Extending a lower bound as orbitals are added: 6 electrons in 5 orbitals of formaldehyde beside the allyl anion, 4.40 Å apart

Formaldehyde beside the allyl anion, stacked in parallel 4.40 Å apart (atoms 1 to 4 are the first one's). Bond lengths in Å: C1–O 1.19; C1–H3 1.10. We keep 6 electrons in 5 localized RHF/6-31G* orbitals, and freeze the other 34. Filled in the mean field: 1 = σ(C1–H3), 2 = π(C1–O), 3 = px(O). Empty: 4 = π*(C1–O), 5 = σ*(C1–H3).

Let a_p and b_p remove an up and a down electron from orbital p, and E_pq = a_p†a_q + b_p†b_q. Then H = Σ h_pq E_pq + ½ Σ (pq|rs) (E_pq E_rs − δ_qr E_ps) is defined by these rounded integrals, with h_pq = h_qp and (pq|rs) = (qp|rs) = (rs|pq). Any others are set to zero. That can drop small repulsion integrals, apart from their mean field, which we add to h. With that and the rounding, this H is only a model of the active space. Energies are in millihartree.
h11 = −2638, h22 = −2851, h33 = −2903, h44 = −2418, h55 = −1777, h12 = 1, h13 = 127, h15 = −261, h24 = 228, h25 = −4, h35 = −85, h45 = 4
(11|11) = 706, (11|22) = 358, (11|33) = 308, (11|44) = 440, (11|55) = 638, (22|22) = 587, (22|33) = 584, (22|44) = 533, (22|55) = 371, (33|33) = 753, (33|44) = 500, (33|55) = 332, (44|44) = 560, (44|55) = 442, (55|55) = 628
(12|12) = 12, (13|13) = 5, (14|14) = 32, (15|15) = 155, (23|23) = 26, (24|24) = 158, (25|25) = 9, (34|34) = 14, (35|35) = 23, (45|45) = 23
(11|13) = 12, (11|15) = 13, (11|24) = 94, (11|35) = −42, (11|45) = 2, (22|13) = −19, (22|15) = 74, (22|24) = −93, (22|35) = 38, (33|13) = −20, (33|15) = 52, (33|24) = −160, (33|25) = 2, (33|35) = 77, (33|45) = −2, (44|13) = −14, (44|14) = 2, (44|15) = 103, (44|24) = −3, (44|35) = 16, (55|13) = 9, (55|24) = 80, (55|35) = −39
(12|14) = 19, (12|23) = −2, (12|25) = 8, (12|45) = 14, (13|15) = −20, (13|24) = 2, (13|35) = −3, (14|23) = −2, (14|25) = 13, (14|45) = 23, (15|24) = 32, (15|35) = 9, (23|25) = 2, (23|34) = −17, (23|45) = −6, (24|35) = −44, (25|34) = −4, (25|45) = 12, (34|45) = 2

We have numbered the empty orbitals roughly in order of falling occupation, from a preliminary diagonalization of the whole active space. We begin with orbitals 1 to 4, dropping every term of H that has another, and then bring back orbital 5. H, E₀, the operators and the sums over orbitals always refer to the orbitals kept so far.

E₀ is the lowest energy of this finite-basis H for 6 electrons with total spin 0. ⟨H⟩ is linear in the moments γ_pq = ⟨E_pq⟩ and Γ(pq|rs) = ⟨E_pq E_rs⟩ − δ_qr γ_ps, the spin-free one- and two-electron reduced density matrices (RDMs). As H is real, we can take the state to be real, with γ_pq = γ_qp and Γ(pq|rs) = Γ(rs|pq) = Γ(qp|sr). Minimizing ⟨H⟩ over all values of the moments that meet a chosen set of necessary conditions is a semidefinite program, and gives a lower bound (the variational 2-RDM method, or bootstrap).

Our operators are the excitations E_pq, the triplet excitations M_pq = √6 b_p†a_q, the singlet pairs S_pq = b_q a_p + b_p a_q, the triplet pairs T_pq = √6 a_q a_p, the hole pairs S† and T†, and c_p = √2 a_p and c†. The square roots only clear fractions. Averaging a state over all directions of its spin leaves γ and Γ unchanged, so we always do so, for trial states too. Then γ and Γ determine the averages of our operators' products. Normal ordering gives
⟨E_pq†E_rs⟩ = δ_pr γ_qs + Γ(qp|rs)
⟨M_pq†M_rs⟩ = 3δ_pr γ_qs − Γ(qp|rs) − 2Γ(qs|rp)
⟨T_pq†T_rs⟩ = Γ(pr|qs) − Γ(ps|qr)
For holes, add 2δ_pq w_rs + 2δ_rs w_pq − δ_ps w_rq − δ_rq w_ps to each Γ(pq|rs), where w = δ − γ.

The N-representability conditions that we impose are:
- Sum rules, two for the number of electrons and one for the total spin: Σ γ_pp = 6, Σ_r Γ(pq|rr) = 5γ_pq and Σ_r Γ(pr|rq) = −γ_pq.
- Box bounds: 0 ≤ γ_pp ≤ 2, 0 ≤ Γ(pp|qq) ≤ 4, and any other γ is within ±1 and Γ within ±2.
- ⟨A†A⟩ ≥ 0 for each single operator A above.
- The square O†O has ⟨O†O⟩ ≥ 0 for every real combination O of the operators in a chosen basis, so that their moment matrix ⟨A†B⟩ is positive semidefinite. It has a block for each type of operator, and the constant 1 counts as type E. Complete blocks give the P (S, T), Q (S†, T†) and G (E, M) conditions. With only two holes, as at the start, Q alone would already be exact.

This H is small enough to diagonalize, so we do that first. To make a trial state, we take the main kets of the exact lowest state, and optimize and round their amplitudes. This trial state, which we don't normalize, gives an upper bound. In its kets, pq creates the singlet pair a_p†b_q† + a_q†b_p†, and pp creates a_p†b_p†.
ψ = 100|11 22 33⟩ − 19|11 33 44⟩ + 3|11 24 33⟩ − 2|22 33 44⟩ − |11 22 44⟩
Its energy is U ≈ −9855.117, and its correlation energy, counted from its first ket, is 31. The orbitals hold 2.00, 1.93, 2.00 and 0.07 electrons. By the gap we mean U minus the lower bound, and by a gain or loss a rise or fall of the lower bound. We also solve with complete blocks beforehand, and use that bound and E₀ to judge our progress and decide when to stop.

We start with the operators that act only within orbitals {1, 3} or {2, 4}:
Complete blocks: c, c†
Block E: 1, E11, E13, E22, E24, E31, E33, E42, E44
Block M: M11, M13, M22, M24, M31, M33, M42, M44
Block S: all but S12, S14, S23 and S34
Block S†: all but S12†, S14†, S23† and S34†
Block T: T13, T24
Block T†: T13†, T24†
The bound is then −9863.32.

At each step we look for single operators or small groups that would rule out the current minimizer, and shortlist them, mainly by cheap estimates that use ψ. We try each candidate by solving again, and keep the one that raises the bound most per operator. Those that we show or work through are picked afterwards: the winner, and a sample that favours large gains and violations. Choices are made before rounding, and ties or very near ties are broken arbitrarily. Gains, losses and computed bounds follow from the rounded gaps, so a very small gain or loss shows as zero. Moments, matrix entries, weights and other diagnostics are each rounded from unrounded values, so they can disagree in the last digits, or show as zero when small. Numbers are computed in floating point unless they are called proved. Proved bounds are rounded outwards, and the windows between them come from the printed numbers, as do percentages. By the minimizer we mean the optimal moments, taken near their analytic centre if they aren't unique.

The dual solution is a certificate: it writes ⟨H⟩ as the bound plus nonnegative terms, such as weighted squares. A term's slack is its value in ψ, so the slacks add up to the gap and show where the bound, or ψ, falls short. In a tight certificate, an operator's square can therefore have a large weight only if the operator nearly annihilates ψ. A certificate's split into squares isn't unique, so squares that we quote in different places can come from different splits.

Step 1. The gap is 8.20. We try 26 candidates.
Slack in each block or other part of the certificate, leaving out any that rounds to zero: box bounds 8.0, E 0.1, S† 0.1.
As a check, we then solve for each operator not yet in block E, with these gains: E12 → 0.00; E14 → 7.96; E21 → 0.00; E23 → 0.00; E32 → 0.00; E34 → 0.00; E41 → 5.74; E43 → 0.00.
And for each not yet in block M: M12 → 0.00; M14 → 8.00; M21 → 0.00; M23 → 0.00; M32 → 0.00; M34 → 0.00; M41 → 7.59; M43 → 0.00.
And for each not yet in block S: S12 → 0.00; S14 → 7.79; S23 → 0.00; S34 → 0.00.
And for each not yet in block S†: S12† → 0.00; S14† → 7.83; S23† → 0.00; S34† → 0.00.
The best of these is also the best of our candidates. We keep M14, which moves an electron from π*(C1–O) to σ(C1–H3) and flips its spin. Since M14 puts an electron into the nearly full σ(C1–H3), it nearly annihilates ψ, and its square averages to only 0.0023 there. The new certificate has M14 in the square of M14 − 0.68 M44, with weight 1.0, and its cross terms with M14 supply all of the coefficient 4 of Γ(14|44) in ⟨H⟩.

With 1 operator added, the gap is 0.201. We stop here, and accept this gap against the 0.023 that complete blocks would leave. We try removing each operator in turn, and drop 16 that add little. We keep these, with a gap of 0.201:
Block E: 1, E11, E13, E22, E24, E31, E42, E44
Block M: M13, M14, M22, M24, M31, M33, M42, M44
Block S†: all but S12†, S14†, S23† and S34†
Block T†: T13†, T24†
Block c†: c1†, c2†

The sum-of-squares certificate for the conditions that we chose, rounded to rational numbers and verified in exact arithmetic, proves E₀ ≥ −9855.319.

With the trial state, we have proved −9855.319 ≤ E₀ ≤ −9855.117, a window of 0.202, or 0.65% of ψ's correlation energy. Our earlier diagonalization gave E₀ ≈ −9855.141, so the lower bound is off by 0.178 and the upper by 0.024.

Now bring back orbital 5, σ*(C1–H3). That can lower E₀, so the last lower bound need not hold.

As before, we first diagonalize H, solve with complete blocks, and make a trial state:
ψ = 200|11 22 33⟩ − 37|11 33 44⟩ − 17|22 33 55⟩ + 6|11 24 33⟩ + 5|11 24 35⟩ + 4|12 33 45⟩ − 4|22 33 44⟩ + 3|33 44 55⟩ − 2|11 22 35⟩ − 2|11 22 44⟩ − 2|11 22 55⟩ − 2|11 35 44⟩ + 2|13 22 55⟩
Its energy is U ≈ −9874.262, and its correlation energy, counted from its first ket, is 50. The orbitals hold 1.98, 1.93, 2.00, 0.07 and 0.02 electrons.

With the basis that we have, the bound is −14110.

No operator in the basis acts on the new orbital yet. So for as long as box bounds account for over 30% of the gap, we try whole classes of operators that do, and keep the class that gains most per operator if it closes at least a fifth of the gap. The gap is 4236.
Slack by part: box bounds 4216, single operators 4, E 8, M 2, S† 6.
Terms with most slack, taking at most one from each block: 424(2 + Γ(24|55)) has 848; 155(2 + Γ(15|15)) has 284; 119(2 − Γ(11|35)) has 241.
The off-diagonal moments that lower the minimizer's energy most, relative to ψ, are Γ(24|33) = 2 (0.09 in ψ; coefficient −320 in ⟨H⟩, counting every term with this moment), Γ(15|44) = −2 (0.00 in ψ; coefficient 206 in ⟨H⟩) and Γ(24|55) = −2 (0.00 in ψ; coefficient 160 in ⟨H⟩).
add | gain
E15, E25, E35, E45 | 1622
E15, E25, E35, E45, E51, E52, E53, E54, E55 | 3721
E51, E52, E53, E54 | 1295
M15, M25, M35, M45 | 2201
M15, M25, M35, M45, M51, M52, M53, M54, M55 | 3324
M51, M52, M53, M54 | 1420
S15, S25, S35, S45, S55 | 435
S15†, S25†, S35†, S45†, S55† | 1836
T15, T25, T35, T45 | 219
T15†, T25†, T35†, T45† | 46
We keep M15, M25, M35 and M45.

The gap is 2035.
Slack by part: box bounds 1993, single operators 2, E 15, M 18, S† 7.
Terms with most slack: 236(2 − Γ(25|54)) has 472; 155(2 + Γ(15|15)) has 284; 82(2 − Γ(24|53)) has 166.
Off the diagonal, the energy is lowered most by Γ(24|33) = 1.57 (0.09 in ψ; coefficient −320 in ⟨H⟩), Γ(15|44) = −2 (0.00 in ψ; coefficient 206 in ⟨H⟩), Γ(15|15) = −2 (−0.17 in ψ; coefficient 155 in ⟨H⟩) and Γ(24|55) = −1.16 (0.00 in ψ; coefficient 160 in ⟨H⟩).
add | gain
E15, E25, E35, E45 | 1345
E15, E25, E35, E45, E51, E52, E53, E54, E55 | 1897
E51, E52, E53, E54 | 1014
M51, M52, M53, M54 | 575
M51, M52, M53, M54, M55 | 1123
S15, S25, S35, S45, S55 | 158
S15†, S25†, S35†, S45†, S55† | 659
T15, T25, T35, T45 | 407
T15†, T25†, T35†, T45† | 259
We keep E15, E25, E35 and E45.

The gap is 690.
Slack by part: box bounds 626, single operators 1, E 35, M 21, S† 7.
Off the diagonal, the energy is lowered most by Γ(24|33) = 2 (0.09 in ψ; coefficient −320 in ⟨H⟩), Γ(15|15) = −2 (−0.17 in ψ; coefficient 155 in ⟨H⟩), Γ(24|55) = −1.21 (0.00 in ψ; coefficient 160 in ⟨H⟩) and Γ(15|44) = −0.36 (0.00 in ψ; coefficient 206 in ⟨H⟩).
add | gain
E51, E52, E53, E54 | 432
E51, E52, E53, E54, E55 | 552
M51, M52, M53, M54 | 414
M51, M52, M53, M54, M55 | 428
S15, S25, S35, S45, S55 | 14
S15†, S25†, S35†, S45†, S55† | 568
T15, T25, T35, T45 | 23
T15†, T25†, T35†, T45† | 43
We keep S15†, S25†, S35†, S45† and S55†.

Step 1. The gap is 122.0. We try 44 candidates, and show 13.
Terms with most slack: the square of S11† + 0.53 S55† + 0.19 S24† + 0.18 S44† + … with weight 68 has 58; the square of E24 + 0.89 E11 − 0.73 E35 − 2.22 + … with weight 124 has 19; the square of M44 − 0.85 M15 + 0.71 M22 + 0.36 M33 + … with weight 31 has 15.
(a) The minimizer has Γ(23|45) = 2 (0.00 in ψ; coefficient −12 in ⟨H⟩), Γ(25|43) = −1.97 (0.00 in ψ; coefficient −8 in ⟨H⟩), Γ(22|44) = 0.15, Γ(24|42) = 0.08, Γ(33|55) = 0.66 and Γ(35|53) = −0.32. For O = T24 − 0.9 T35,
⟨O†O⟩ = [Γ(22|44) − Γ(24|42)] + 0.81[Γ(33|55) − Γ(35|53)] − 1.8[Γ(23|45) − Γ(25|43)] = 0.07 + 0.79 − 7.15 = −6.29, against 0.04 in ψ.
Adding T24 and T35 gains 7.4.
(b) The minimizer has Γ(24|33) = 1.01 (0.09 in ψ; coefficient −320 in ⟨H⟩). For A = E24, B = E33, C = E11 and D = E42,
⟨A†A⟩ = γ44 + Γ(24|42) = 0.28
⟨A†B⟩ = Γ(24|33) = 1.01, ⟨B†B⟩ = γ33 + Γ(33|33) = 3.91
⟨A†C⟩ = Γ(11|24) = 0.07, ⟨B†C⟩ = Γ(11|33) = 3.35, ⟨C†C⟩ = γ11 + Γ(11|11) = 3.34
⟨A†D⟩ = Γ(24|24) = −0.26, ⟨B†D⟩ = Γ(24|33) = 1.01, ⟨C†D⟩ = Γ(11|24) = 0.07, ⟨D†D⟩ = γ22 + Γ(24|42) = 1.88
So O = A − 0.8B + 0.7C + 0.4D has ⟨O†O⟩ = −1.4, against 0.13 in ψ.
Adding E33 gains 53.7.
(c) The minimizer has Γ(23|45) = 2 (0.00 in ψ; coefficient −12 in ⟨H⟩) and Γ(25|43) = −1.97 (0.00 in ψ; coefficient −8 in ⟨H⟩). For A = T24† and B = T35†,
⟨A†A⟩ = 6 − 3γ22 − 3γ44 + Γ(22|44) − Γ(24|42) = 0.08
⟨A†B⟩ = Γ(23|45) − Γ(25|43) = 3.97, ⟨B†B⟩ = 6 − 3γ33 − 3γ55 + Γ(33|55) − Γ(35|53) = 0.06
So O = A − B has ⟨O†O⟩ = −7.8, against less than 0.01 in ψ.
Adding T35† gains 7.9.
Gains from other candidates: E14 → 1.3; E21 → 5.5; E32 → 8.2; E34 → 8.0; E41 → 6.2; E55 → 53.7; M32 → 7.3; M52 → 10.7; M54 → 9.3; S44 and S55 → 5.4.
We keep E33, which counts the electrons in px(O). The new certificate has E33 in the square of E33 − 0.77 E24 + 0.36 E31 − 3.57 + …, with weight 218, and its cross terms with E33 supply 158 of the coefficient 254 of γ13 in ⟨H⟩.

Step 2. The gap is 68.3. We try 42 candidates, and show 8.
Slack by part: box bounds 8, single operators 2, E 12, M 8, S† 38.
(a) The minimizer has Γ(23|45) = 2 (0.00 in ψ; coefficient −12 in ⟨H⟩) and Γ(25|43) = −1.99 (0.00 in ψ; coefficient −8 in ⟨H⟩). For A = T24† and B = T35†,
⟨A†A⟩ = 6 − 3γ22 − 3γ44 + Γ(22|44) − Γ(24|42) = 0
⟨A†B⟩ = Γ(23|45) − Γ(25|43) = 3.99, ⟨B†B⟩ = 6 − 3γ33 − 3γ55 + Γ(33|55) − Γ(35|53) = 0.00
So O = A − B has ⟨O†O⟩ = −8.0, against less than 0.01 in ψ.
Adding T35† gains 8.0.
(b) The minimizer has Γ(45|45) = −1.93 (0.00 in ψ; coefficient 23 in ⟨H⟩), γ44 = 0.09, γ55 = 0.03, Γ(44|55) = 0.04 and Γ(45|54) = −0.02. For O = M45 − M54,
⟨O†O⟩ = [3γ55 − 2Γ(44|55) − Γ(45|54)] + [3γ44 − 2Γ(44|55) − Γ(45|54)] + 6Γ(45|45) = 0.03 + 0.21 − 11.58 = −11.34, against 0.3 in ψ.
Adding M54 gains 28.6.
(c) For O = E45 + E54,
⟨O†O⟩ = [γ55 + Γ(45|54)] + [γ44 + Γ(45|54)] + 2Γ(45|45) = 0.01 + 0.07 − 3.86 = −3.78, against 0.10 in ψ.
Adding E54 gains 28.0.
Gains from other candidates: E23, E32 and E54 → 36.1; E32 → 7.9; M41 → 2.2; S44 and S55 → 27.3; T24 and T35 → 7.9.
We keep M54, which moves an electron from π*(C1–O) to σ*(C1–H3) and flips its spin. The new certificate has M54 in the square of M25 + 0.84 M45 − 0.32 M14 − 0.28 M54 + …, with weight 11, and its cross terms with M54 supply 16 of the coefficient 23 of Γ(45|45) in ⟨H⟩.

Step 3. The gap is 39.7. We try 41 candidates.
Off the diagonal, the energy is lowered most by Γ(23|45) = 2 (0.00 in ψ; coefficient −12 in ⟨H⟩), Γ(24|35) = 0.36 (0.09 in ψ; coefficient −88 in ⟨H⟩) and Γ(15|15) = −0.31 (−0.17 in ψ; coefficient 155 in ⟨H⟩).
As a check, we then solve for each operator not yet in block E, with these gains: E12 → 0.0; E14 → 0.1; E21 → 1.9; E23 → 0.0; E32 → 7.9; E34 → 8.0; E41 → 1.6; E43 → 0.9; E51 → 9.3; E52 → 0.1; E53 → 7.8; E54 → 0.1; E55 → 0.0.
And for each not yet in block M: M11 → 3.8; M12 → 0.1; M21 → 0.3; M23 → 7.7; M32 → 7.9; M34 → 8.0; M41 → 1.9; M43 → 1.0; M51 → 11.6; M52 → 0.2; M53 → 0.8; M55 → 3.8.
And for each not yet in block S†: S12† → 4.3; S14† → 0.9; S23† → 0.2; S34† → 0.1.
And for each not yet in block T†: T12† → 0.0; T14† → 0.0; T15† → 0.1; T23† → 0.0; T25† → 0.0; T34† → 0.0; T35† → 8.0; T45† → 0.0.
The best of these is also the best of our candidates. We keep M51, which moves an electron from σ(C1–H3) to σ*(C1–H3) and flips its spin. To see why M15 and M51 go together, note that M15|22 33 55⟩ = −M51|11 22 33⟩. These kets have amplitudes −17 and 200 in ψ, so they cancel in M15 − 0.085 M51. Its square averages to 0.0030 in ψ, against 0.045 for M15 alone. The new certificate has M51 in the square of M15 − 0.36 M44 − 0.25 M22 − 0.12 M51 + …, with weight 143, and its cross terms with M51 supply 106 of the coefficient 155 of Γ(15|15) in ⟨H⟩.

In tables, O combines the new operators, and perhaps some already in the basis, so that its square has a negative average at the minimizer.

Step 4. The gap is 28.14. We try 42 candidates, and show 8.
Slack by part: box bounds 8.0, single operators 0.6, E 11.4, M 4.5, S† 3.3, T† 0.3.
Off the diagonal, the energy is lowered most by Γ(23|45) = 2 (0.00 in ψ; coefficient −12 in ⟨H⟩), Γ(24|35) = 0.33 (0.09 in ψ; coefficient −88 in ⟨H⟩), Γ(15|15) = −0.23 (−0.17 in ψ; coefficient 155 in ⟨H⟩) and Γ(15|44) = −0.04 (0.00 in ψ; coefficient 206 in ⟨H⟩).
add | O | ⟨O†O⟩ | in ψ | gain
E32 | E32 − E45 | −4.0 | 0.02 | 7.93
E34 | E25 + E34 | −4.0 | 0.01 | 7.97
M23 | M23 − M54 | −3.5 | 0.42 | 7.47
M32 | M32 − M45 | −3.9 | 0.06 | 7.95
M34 | M25 + M34 | −3.9 | 0.01 | 8.04
S34† | S33† + 0.9 S34† | −0.16 | 0.002 | 0.00
T24, T35 | T24 − T35 | −7.9 | 0.05 | 7.93
T35† | T24† − T35† | −8.0 | <0.01 | 7.99
We keep M34, which moves an electron from π*(C1–O) to px(O) and flips its spin. Since M34 puts an electron into the nearly full px(O), it nearly annihilates ψ, and its square averages to only 0.0047 there. The new certificate has M34 in the square of M25 − 0.19 M45 − 0.12 M54 + 0.1 M34 + …, with weight 19, and its cross terms with M34 supply −8.0 of the coefficient −12 of Γ(23|45) in ⟨H⟩.

Step 5. The gap is 20.10. We try 42 candidates, and show 10.
Terms with most slack: the square of E35 − 0.65 E15 + 0.54 E33 − 0.58 + … with weight 161 has 9; the square of S11† + 0.46 S33† + 0.29 S15† + 0.21 S22† + … with weight 79 has 2.1; the square of M15 + 0.51 M35 − 0.5 M44 − 0.37 M22 + … with weight 90 has 1.8.
add | O | ⟨O†O⟩ | in ψ | gain
E32 | E35 − 0.8 E32 + 0.3 E11 − 0.3 E22 − 0.2 E42 | −0.029 | 0.063 | 0.00
E34 | E34 + 0.8 E24 | −0.080 | 0.050 | 0.00
E43 | E15 + 0.2 E43 | −0.10 | 0.092 | 0.02
E51 | E15 + 0.3 E35 + 0.2 E44 + 0.1 E51 | −0.025 | 0.0071 | 3.59
E53 | E24 + 0.2 E42 − 0.2 E53 | −0.034 | 0.054 | 5.69
M32 | M22 + 0.8 M32 | −0.17 | 0.021 | 0.07
M55 | M55 − 0.8 M31 − 0.7 M13 + 0.5 M33 | −0.066 | 0.021 | 1.90
S11, S44, S55 | S55 + 0.3 S44 + 0.1 S11 | −0.049 | 0.014 | 1.49
S12† | S12† + 0.7 S13† + 0.2 S45† | −0.024 | 0.049 | 0.23
T15† | T24† + 0.6 T15† | −0.026 | 0.0012 | 0.08
We keep E53, which moves an electron from px(O) to σ*(C1–H3). The new certificate has E53 in the square of E24 − 0.74 E33 − 0.07 E53 + 2.31 + …, with weight 235, and its cross terms with E53 supply −34 of the coefficient −88 of Γ(24|35) in ⟨H⟩.

Step 6. The gap is 14.41. We try 39 candidates, and show 6.
Terms with most slack: the square of E15 − 0.86 E35 − 0.52 E33 + 1.37 + … with weight 127 has 4.6; the square of S11† + 0.41 S33† + 0.26 S22† + 0.14 S55† + … with weight 93 has 1.7.
Off the diagonal, the energy is lowered most by Γ(15|24) = −0.17 (−0.04 in ψ; coefficient 64 in ⟨H⟩), Γ(15|15) = −0.22 (−0.17 in ψ; coefficient 155 in ⟨H⟩) and Γ(24|35) = 0.16 (0.09 in ψ; coefficient −88 in ⟨H⟩).
add | O | ⟨O†O⟩ | in ψ | gain
E12 | E15 + 0.7 E12 + 0.2 E44 + 0.1 E42 | −0.0081 | 0.042 | 0.01
E51 | E15 + 0.7 E24 + 0.2 E42 + 0.2 E51 | −0.041 | 0.030 | 3.61
M11 | M11 − 0.9 M25 | −0.090 | 0.011 | 0.64
M32 | M32 + 0.9 M22 − 0.7 M44 | −0.11 | 0.043 | 0.06
M41, M52 | M25 − M34 + 0.8 M14 − 0.2 M41 − 0.2 M52 | −0.21 | 0.31 | 0.84
S15, S44 | S15 + 0.2 S44 | −0.0044 | 0.0093 | 0.23
We keep E51, which moves an electron from σ(C1–H3) to σ*(C1–H3). Note that E15|22 33 55⟩ = E51|11 22 33⟩. These kets have amplitudes −17 and 200 in ψ, so they cancel in E15 + 0.085 E51. Its square averages to 0.0010 in ψ, against 0.015 for E15 alone. The new certificate has E51 in the square of E15 + 0.4 E24 + 0.11 E51 + 0.48 + …, with weight 211, and its cross terms with E51 supply 48 of the coefficient 155 of Γ(15|15) in ⟨H⟩.

Steps 7 to 14, showing only what we keep:
step | gap | add | O | ⟨O†O⟩ | in ψ | gain
7 | 10.80 | S23† | S23† − 0.1 S45† | −0.028 | 0.011 | 1.47
8 | 9.33 | M11 | M11 − 0.6 M25 | −0.029 | 0.0079 | 0.53
9 | 8.80 | S12† | S12† − 0.8 S23† + 0.2 S45† | −0.043 | 0.038 | 0.79
10 | 8.01 | E21 | E45 + 0.5 E21 | −0.024 | 0.017 | 0.50
11 | 7.51 | S34† | S34† − 0.9 S23† | −0.011 | 0.0012 | 0.54
12 | 6.97 | S14† | S34† − 0.9 S14† | −0.012 | 0.0087 | 0.27
13 | 6.70 | M23 | M45 − 0.6 M14 − 0.2 M23 | −0.0083 | 0.046 | 0.20
14 | 6.50 | M53 | M15 + 0.5 M35 − 0.1 M51 − 0.03 M42 − 0.03 M53 | −0.0034 | 0.0031 | 0.20

With 27 operators added, the gap is 6.30. We stop here to keep the program small. We try removing each operator in turn, and drop E11, E25, c1† and c2†, which add little. The gap is then 6.43.

The sum-of-squares certificate for the conditions that we chose, rounded to rational numbers and verified in exact arithmetic, proves E₀ ≥ −9880.70. These are some of its main squares:
weight | operator | slack
256 | E33 + 0.82 E22 + 0.77 E44 − 3.59 + … | 0.8
170 | S11† + 0.14 S13† + 0.12 S33† + 0.11 S15† + … | 0.5
104 | E24 + 0.82 E15 + 0.32 E44 − 0.46 + … | 0.4
85 | M15 + 0.2 M35 − 0.15 M44 − 0.13 M22 + … | 0.2
54 | S22† − 0.31 S24† + 0.18 S44† + 0.07 S15† + … | 0.3
The sum E22 + E44 counts the electrons in π(C1–O) and π*(C1–O) together, and that number fluctuates much less than its parts: its variance is 0.0019 in ψ, against 0.13 for E22 alone.

With the trial state, we have proved −9880.70 ≤ E₀ ≤ −9874.26, a window of 6.44, or 13% of ψ's correlation energy. Our earlier diagonalization gave E₀ ≈ −9874.63, so the lower bound is off by 6.07 and the upper by 0.37.

Here is a summary, with the gaps that complete blocks would leave, alone and with the T1 and T2 conditions (⟨O†O + OO†⟩ ≥ 0 for every cubic O):
orbitals | operators kept | gap | with P, Q and G | with T1 and T2 too
4 | 26 | 0.201 | 0.023 | 0.023
5 | 49 | 6.43 | 2.434 | 0.374